Grand potential of free fermions on the dual martini lattice with two types of bond at T = 1

The infinite dual martini lattice has sites A and B in each cell (r₁,r₂). With a bare letter meaning cell 0, the bonds of type 1 are the translates of A–A(1,0), A–A(0,1) and A–A(1,−1); those of type 2 are the translates of A–B, A–B(−1,0) and A–B(0,−1). Spinless fermions hop with the one-particle matrix h, whose elements are −2 on type 1 and −1 on type 2, with site energies 0 on A and 2 on B measured from the chemical potential. With Boltzmann's constant 1, bound W = 1/2 − T ln 2 − Ω, where Ω is the grand potential per site.

Bounds are rounded outwards (lower ones down, upper ones up), and the gaps between them come from the printed numbers.

Over h's eigenvalues ε, Ω = ⟨ε⟩/2 − T⟨ln 2cosh(ε/2T)⟩. So W is the mean of g(x) = ln cosh((1/2)√x) over the spectrum of x = h². As a sum of T ln(1 + x/ν²) over Matsubara frequencies ν, g has derivatives of alternating sign. The absolute entries of h map the site weights (3, 1) to (39, 11), at most 13 times as much, so x ≤ 169.

Summing the squares in a row of hᵏ gives the diagonal of h²ᵏ.
At A, h²: 6×2² + 3×1² = 27; h⁴: 27² + 6×9² + 6×8² + 9×4² + 9×2² = 1779; h⁶: 6×138² + 114² + 6×56² + 6×52² + 3×41² + 12×24² + 3×18² + 6×17² + 6×12² + 9×8² + 6×4² = 178497.
At B, h²: 2² + 3×1² = 7; h⁴: 7² + 3×4² + 9×2² + 6×1² = 139; h⁶: 3×41² + 3×18² + 6×17² + 6×12² + 4×8² + 6×6² + 12×4² + 6×2² = 9301; h⁸: 3×308² + 3×296² + 6×212² + 139² + 6×108² + 3×88² + 6×76² + 6×64² + 3×48² + 6×34² + 6×32² + 6×29² + 6×24² + 12×12² + 6×8² + 6×4² = 1019575.

For k = 0, 1, …, the moments mₖ = ⟨xᵏ⟩ begin 1, 17, 959, 93899, 11135423, 1426401407, 190417421441, 26112875916977. The means of (169 − x)xᵏ begin 152, 1914, 68172, 4733508, 455485080, 50644416342.

A Gauss, Radau or Lobatto rule replaces the spectrum by a few weighted nodes with the same moments up to order K, fixing none, one or both ends of x's range as nodes. The others are the roots of a polynomial that is orthogonal under the weight which vanishes at those ends. The rule integrates a Hermite interpolant of g, whose remainder has one sign, so rules with a node at 0 give lower bounds and the others upper bounds.
K = 1: Lobatto gives (152/169) g(0) + (17/169) g(169), so W ≥ 0.584.
   Gauss gives g(17), so W ≤ 1.385.
K = 2: Radau gives (670/959) g(0) + (289/959) g(959/17), so W ≥ 0.922.
   Radau gives 0.9718 g(957/76) + 0.02818 g(169) ≈ 1.078 + 0.164, so W ≤ 1.242.
K = 3: Lobatto gives 0.5814 g(0) + 0.4029 g(35.62) + 0.01568 g(169) ≈ 0 + 0.924 + 0.091, so W ≥ 1.015.
   Gauss, from the roots of 335x² − 38798x + 338301, gives 0.9225 g(9.499) + 0.07748 g(106.3) ≈ 0.824 + 0.346, so W ≤ 1.170.
K = 4: Radau, from the roots of 112767x² − 16542175x + 310308076, gives 0.44225 g(0) + 0.51207 g(22.08) + 0.045679 g(124.6) ≈ 0 + 0.853 + 0.223, so W ≥ 1.076.
   Radau, from the roots of 558229x² − 49084334x + 367709394, gives 0.8884 g(8.269) + 0.10303 g(79.660) + 0.008560 g(169) ≈ 0.7103 + 0.3884 + 0.0497, so W ≤ 1.149.

Gaps are relative to the last row's midpoint, W ≈ 1.11, and some odd K are skipped.
K | W ≥ | W ≤ | gap/W
5 | 1.091 | 1.130 | 3.5%
6 | 1.102 | 1.124 | 2.0%
7 | 1.106 | 1.118 | 1.1%
8 | 1.1103 | 1.1164 | 0.55%
10 | 1.1126 | 1.1146 | 0.18%
12 | 1.11327 | 1.11388 | 0.055%
14 | 1.11346 | 1.11367 | 0.019%
16 | 1.113533 | 1.113599 | 0.0059%
18 | 1.113555 | 1.113578 | 0.0021%
20 | 1.1135630 | 1.1135704 | 0.00067%
These rules and 20 exact moments took 0.2 s. The high-temperature series begins with about 2.125 − 4.995 + 32.60 − 293.4 ≈ −263.7, with growing terms. At K = 8, knowing only x ≤ 338 gives W ≤ 1.1173, and having no ceiling W ≤ 1.1180, which multiply the gap by 1.1 and 1.3.

Now reverse the hopping's sign on the A–A(1,0) bonds.
At A, h²: 6×2² + 3×1² = 27; h⁴: 27² + 2×9² + 6×8² + 4×7² + 7×4² + 9×2² = 1619; h⁶: 4×130² + 2×126² + 94² + 2×52² + 4×48² + 4×44² + 2×40² + 2×33² + 12×24² + 2×15² + 14² + 2×12² + 3×9² + 9×8² + 2×6² + 10×4² + 2×1² = 144833.
At B, h²: 2² + 3×1² = 7; h⁴: 7² + 4² + 9×2² + 6×1² = 107; h⁶: 2×33² + 16² + 2×15² + 14² + 2×12² + 3×9² + 3×8² + 4×6² + 12×4² + 10×2² + 2×1² = 4181.
The moments become 1, 17, 863, 74507, 7942847, 927014527, …, first differing at m₂. With the same K for both models, it takes K = 6 to prove that this lowers Ω, by W ≥ 1.1240 against the old bound to more digits, W ≤ 1.1233.